Random springs in a harmonic two-sublattice honeycomb lattice: the zero-point energy

Atoms of mass 1 (A) and 4 (B) on the infinite two-sublattice honeycomb lattice (every bond joins an A to a B) have one displacement x each. An A site (1/2 of all) has 3 neighbours, and a B site has 3 neighbours. A bond costs ½K(x_i − x_j)², with K = 1. Independently, with probability 1/5, each bond has its stiffness multiplied by 1/4.
Bound the quantum ground-state energy per atom, e, with ħ = 1.

Bounds and ranges, including those in percent, are rounded outwards (lower ends down, upper ends up). Gaps and other percentages come from the printed bounds.

Let ξ = 1 or 1/4 be the factor on a bond's stiffness, so that ξ_k = ⟨ξᵏ⟩ = 0.85, 13/16, 0.803125, 205/256. With D the force-constant matrix in mass-weighted coordinates, e = ½ tr √D per atom. This is 0.61762 to 0.61765 if every ξ = 1, and 0.30881 to 0.30883 if every ξ = 1/4. It is jointly concave in the ξ's and, as a trace norm, jointly convex in their square roots. By Jensen's inequality, the uniform crystal with ξ = 0.85 gives e ≤ 0.5695, and that with ξ = 0.81 = ⟨√ξ⟩² gives e ≥ 0.5558. The latter is also the energy of two pure domains, up to rounding.

At most μ₀ = 1 mode per atom can have ω > 0. The moments μ_k = tr Dᵏ per atom are sums over closed walks on the springs. Staying on one has the weight K(1/m_i + 1/m_j), and stepping to another at the same atom ±K/m. Using one bond j times brings a factor ξ_j:
μ₁ = (15/8)ξ₁ = 51/32
μ₂ = (75/32)ξ₂ + (51/16)ξ₁² = 53853/12800
μ₃ = (375/128)ξ₃ + (765/64)ξ₁ξ₂ + (195/64)ξ₁³ ≈ 12.47919
μ₄ = (1875/512)ξ₄ + (1275/64)ξ₁ξ₃ + (3321/256)ξ₂² + (2913/128)ξ₁²ξ₂ ≈ 38.45587

Now 2e sums ω over the modes, and μ_k sums ω²ᵏ. By Hölder's inequality, e ≤ ½√(μ₀μ₁) ≤ 0.6313 and e ≥ ½√(μ₁³/μ₂) ≥ 0.4904. Polynomials that are nonnegative for ω ≥ 0 and have no odd power beyond ω, summed over the modes, do better:
(ω − 1)²(ω − 1.5)²(ω² + 5ω + 7.75) = ω⁶ − 8ω⁴ + 36.4375ω² − 46.875ω + 17.4375 ≥ 0, so 93.75e ≤ 17.4375μ₀ + 36.4375μ₁ − 8μ₂ + μ₃, or e ≤ 0.5796.
ω(ω − 1)²(ω − 2)²(11ω³ + 66ω² + 139ω + 108) = 11ω⁸ − 114ω⁶ + 411ω⁴ − 740ω² + 432ω ≥ 0, so 864e ≥ 740μ₁ − 411μ₂ + 114μ₃ − 11μ₄, or e ≥ 0.5206.

Such polynomials with n double roots need the moments up to μ_2n, and the best roots are Gauss nodes. The moments are exact, from an expansion in the fluctuations of ξ with the listed number of terms.
n | μ_2n/μ_(2n−1) | terms | e ≥ | e ≤ | gap/upper bound | seconds from n − 1 to n
2 | 3.08 | 122 | 0.537 | 0.571 | 6.0% | 0.002
3 | 3.20 | 646 | 0.5548 | 0.5662 | 2.0% | 0.004
4 | 3.27 | 3214 | 0.5578 | 0.5645 | 1.2% | 0.01
5 | 3.32 | 15562 | 0.5598 | 0.5637 | 0.69% | 0.05
6 | 3.35 | 73696 | 0.56125 | 0.56333 | 0.37% | 0.3
8 | 3.40 | 1580026 | 0.56204 | 0.56301 | 0.17% | 7
In all, 0.56204 ≤ e ≤ 0.56301.

The random mixture lies 1.1% to 1.3% above two pure domains. At other probabilities, with n = 7:
probability | μ₁ | μ₂ | e ≥ | e ≤ | excess over domains
0.1 | 1.734375 | 4.8513 | 0.58960 | 0.59095 | 0.4% to 0.8%
0.25 | 1.5234375 | 3.8987 | 0.54723 | 0.54888 | 1.2% to 1.6%
0.5 | 1.171875 | 2.4902 | 0.47219 | 0.47436 | 1.9% to 2.5%
0.75 | 0.8203125 | 5349/4096 | 0.39209 | 0.39438 | 1.5% to 2.2%
0.9 | 0.609375 | 0.70289 | 0.34187 | 0.34387 | 0.6% to 1.3%